Barta's bound for the Heisenberg model on a 13-site fragment of the honeycomb lattice

For 13 spins 1/2, H = Σ Sᵢ·Sⱼ over 12 bonds: 1–2, 1–3, 3–4, 4–7, 5–8, 6–7, 6–9, 7–10, 8–9, 10–11, 11–12, 12–13. Bound the lowest energy E with total Sᶻ = 1/2, and the step from E to the lowest energy with Sᶻ = 3/2.

Bounds are rounded outwards (lower ones down, upper ones up) unless marked “about”. Errors and the step's range come from the printed bounds.

Rotating the sublattice {1,4,6,8,10,12} by π about z (Marshall) makes every exchange element −1/2, so E ≥ min Hψ/ψ for any ψ > 0 on the 1716 configurations with 6 spins down. By Lieb–Mattis the ground state has spin (7 − 6)/2 = 1/2, so E is its energy. If a counts antiparallel bonds, ψ = 1 has Hψ/ψ = 3 − a. As a is at most 12 and averages 12×2×6×7/(13×12) = 84/13, −9 ≤ E ≤ −3.461.

Take ψ = tᵃ with t = 1.41. Exchanging an antiparallel bond's spins adds −½t^(the change in a) to the diagonal energy. The worst configuration at each a:
a | configurations | down spins of the worst | Hψ/ψ
12 | 1 | {1,4,6,8,10,12} | −3 − ½(3t⁻¹ + 6t⁻² + 3t⁻³) ≥ −6.108
11 | 12 | {2,3,6,8,10,12} | −2.5 − ½(1 + 5t⁻¹ + 5t⁻²) ≥ −6.031
10 | 45 | {1,3,6,8,10,12} | −2 − ½(t² + t + 4t⁻¹ + 4t⁻²) ≥ −6.124
9 | 134 | {2,3,5,6,7,12} | −1.5 − ½(t² + 2t + 1 + 3t⁻¹ + 2t⁻²) ≥ −5.971
8 | 282 | {1,4,5,6,7,12} | −1 − ½(t³ + t² + t + 2 + 2t⁻¹ + t⁻²) ≥ −6.062
7 | 372 | {2,4,5,6,7,12} | −0.5 − ½(t³ + 2t² + 2t + 1 + t⁻¹) ≥ −6.155
6 | 374 | {1,3,8,9,10,11} | −½(t³ + 3t² + 2t) ≥ −5.794
5 | 276 | {1,2,5,6,7,10} | 0.5 − ½(t³ + 3t² + t) ≥ −4.589
4 | 159 | {3,4,5,7,8,10} | 1 − ½(t³ + 3t²) ≥ −3.384
3 | 46 | {1,3,4,6,7,9} | 1.5 − ½(t³ + t² + t) ≥ −1.601
2 | 15 | {1,2,3,4,6,7} | 2 − ½(t³ + t²) ≥ −0.396
So E ≥ −6.155. Raising t worsens the row a = 7, and lowering it a = 10. Numerically, those values of a hold 4.9% and 27% of the true state's weight.

For comparison, H is the sum of the stars of 2 bonds around {1,4,6,8,10,12}, with the minima −(2 + 2)/4, so E ≥ −6×1 = −6.

The eigenvector certifies −5.50994 ≤ E ≤ −5.50993. Barta's and Rayleigh's bounds, each optimized, with parameters counted after symmetry and errors relative to that upper end:
  tᵃ (1 parameter): −6.126 (11%) and −5.146 (6.6%)
  a factor per bond and site (8 parameters): −5.811 (5.5%) and −5.340 (3.1%)
  + pairs at distance 2 (12 parameters, 0.1 s): −5.745 (4.3%) and −5.440 (1.3%)
  + all pairs (19 parameters, 0.1 s): −5.595 (1.5%) and −5.5062 (0.068%)
Rayleigh's best t is about 1.777, and at its unrounded value Barta's bound is about −9.3.

With 5 spins down, such functions give [−4.95, −4.8498]. So by them alone the step lies between −4.95 + 5.5062 = 0.5562 and −4.8498 + 5.595 = 0.7452. That sector's eigenvector certifies [−4.85496, −4.85495], and the two eigenvectors narrow the difference to [0.65497, 0.65499].